Quantum free energy of a three-particle Fermi–Pasta–Ulam chain at T = 1/2

With ħ and Boltzmann's constant 1, H = (p_x² + p_y² + p_z²)/2 + V on the whole of space, and V = 2x² − 2xy + 2y² − 2yz + 2z² + (1/2)x⁴ + (1/2)(x − y)⁴ + (1/2)(y − z)⁴ + (1/2)z⁴. Bound F = −T ln Z, where Z = tr e^(−H/T).

Bounds are rounded outwards (lower ones down, upper ones up), and the gaps between them come from the printed numbers, unless stated otherwise.

Expanded, V = x⁴ − 2x³y + 3x²y² − 2xy³ + y⁴ − 2y³z + 3y²z² − 2yz³ + z⁴ + 2x² − 2xy + 2y² − 2yz + 2z².

Take a Gaussian state centred at 0 with covariances [23/100, 9/100, 1/25; 9/100, 13/50, 9/100; 1/25, 9/100, 23/100] in position and [25/19, −7/19, 0; −7/19, 25/19, −7/19; 0, −7/19, 25/19] in momentum. By Wick, ⟨x⁴⟩ ≈ 0.1587, ⟨x³y⟩ ≈ 0.0621, ⟨x²y²⟩ ≈ 0.0760, ⟨xy³⟩ ≈ 0.0702, ⟨y⁴⟩ ≈ 0.2028, ⟨y³z⟩ ≈ 0.0702, ⟨y²z²⟩ ≈ 0.0760, ⟨yz³⟩ ≈ 0.0621, ⟨z⁴⟩ ≈ 0.1587, ⟨x²⟩ ≈ 0.2300, ⟨xy⟩ ≈ 0.0900, ⟨y²⟩ ≈ 0.2600, ⟨yz⟩ ≈ 0.0900 and ⟨z²⟩ ≈ 0.2300, so ⟨H⟩ ≈ 1.9737 + 0.1587 − 0.1242 + 0.2280 − 0.1404 + 0.2028 − 0.1404 + 0.2280 − 0.1242 + 0.1587 + 0.4600 − 0.1800 + 0.5200 − 0.1800 + 0.4600 ≈ 3.5007. The covariances' product has eigenvalues (n + ½)² = 1/4, 0.25235, 0.31238, and those Bose occupations give the entropy S = Σ[(n + 1)ln(n + 1) − n ln n] ≈ 0.2440. Any state has ⟨H⟩ − TS ≥ F (Gibbs–Bogoliubov), so F ≤ 3.3787.

Oscillator states |n,m,l⟩ of frequencies 8/3, 3 and 8/3 have ⟨H⟩ = (27/128)n² + (3/8)nm + (1/6)m² + (3/8)ml + (27/128)l² + (953/384)n + (65/24)m + (953/384)l + 467/128, whose lowest values are 3.648, 6.341, 6.341, 6.523, 9.034, 9.456, 9.456. By Peierls's inequality their Boltzmann factors sum to at most Z, so all those with n, m, l ≤ 9 together give F ≤ 3.6423.

From below, V = (19/7)x² − (20/7)xy + (20/7)y² − (20/7)yz + (19/7)z² − 13/49 + P with P = (1/2)(x² − 2/7)² + (1/2)(x² − 2xy + y² − 3/7)² + (1/2)(y² − 2yz + z² − 3/7)² + (1/2)(z² − 2/7)² ≥ 0. Dropping P lowers every level, and leaves a harmonic well with floor −13/49, Hessian [38/7, −20/7, 0; −20/7, 40/7, −20/7; 0, −20/7, 38/7] and ω² = (39 − 3√89)/7, 38/7, (39 + 3√89)/7. The floor plus Σ T ln(2 sinh(ω/2T)), about −0.2653 + 0.5740 + 1.1602 + 1.5494, gives F ≥ 3.0183.

Another split, picked for its gap in a larger basis, is V = 5x² − 5xy + 5y² − 5yz + 5z² − 9/2 + P with P = (1/2)(x² − 3/2)² + (1/2)(x² − 2xy + y² − 3/2)² + (1/2)(y² − 2yz + z² − 3/2)² + (1/2)(z² − 3/2)². Now keep P, and let Π project on the harmonic well's states of few quanta. The levels of ΠHΠ bound F from above. Replacing P by the smaller PΠ(ΠPΠ)⁻¹ΠP (Bazley–Fox) bounds it from below, and changes only finitely many harmonic levels, so the rest sum exactly. Gaps are relative to the estimated mean energy above V's minimum, Δ ≈ 3.50.
quanta | states | F ≥ | F ≤ | gap/Δ | time
1 | 4 | 2.976 | 3.435 | 13% | 0.01 s
2 | 10 | 3.338 | 3.373 | 1.0% | 0.02 s
3 | 20 | 3.3598 | 3.3692 | 0.27% | 0.02 s
4 | 35 | 3.3626 | 3.3638 | 0.034% | 0.03 s
6 | 84 | 3.362915 | 3.362986 | 0.0020% | 0.1 s
8 | 165 | 3.3629294 | 3.3629358 | 0.00018% | 0.3 s
11 | 364 | 3.3629307 | 3.3629311 | 1.1×10⁻⁵% | 1 s
With 35 states the first levels lie in [3.3970, 3.3973], [4.79, 4.81], [6.03, 6.06], [6.26, 6.28], [6.92, 6.96], [7.61, 7.65], [7.67, 7.89]. With the first split, 84 states would leave an unrounded gap of 0.011% of Δ. That split's harmonic bound beats the first row's lower bound.

These are the bounds on F over a range of temperatures, with each simple method's parameters chosen anew.
T | harmonic: F ≥ | 364 states | Gaussian: F ≤ | Peierls: F ≤
1 | 2.573 | [3.022, 3.023] | 3.050 | 3.457
1/2 | 3.018 | [3.362, 3.363] | 3.379 | 3.643
1/4 | 3.071 | [3.396, 3.397] | 3.410 | 3.649
1/8 | 3.073 | [3.397, 3.398] | 3.410 | 3.649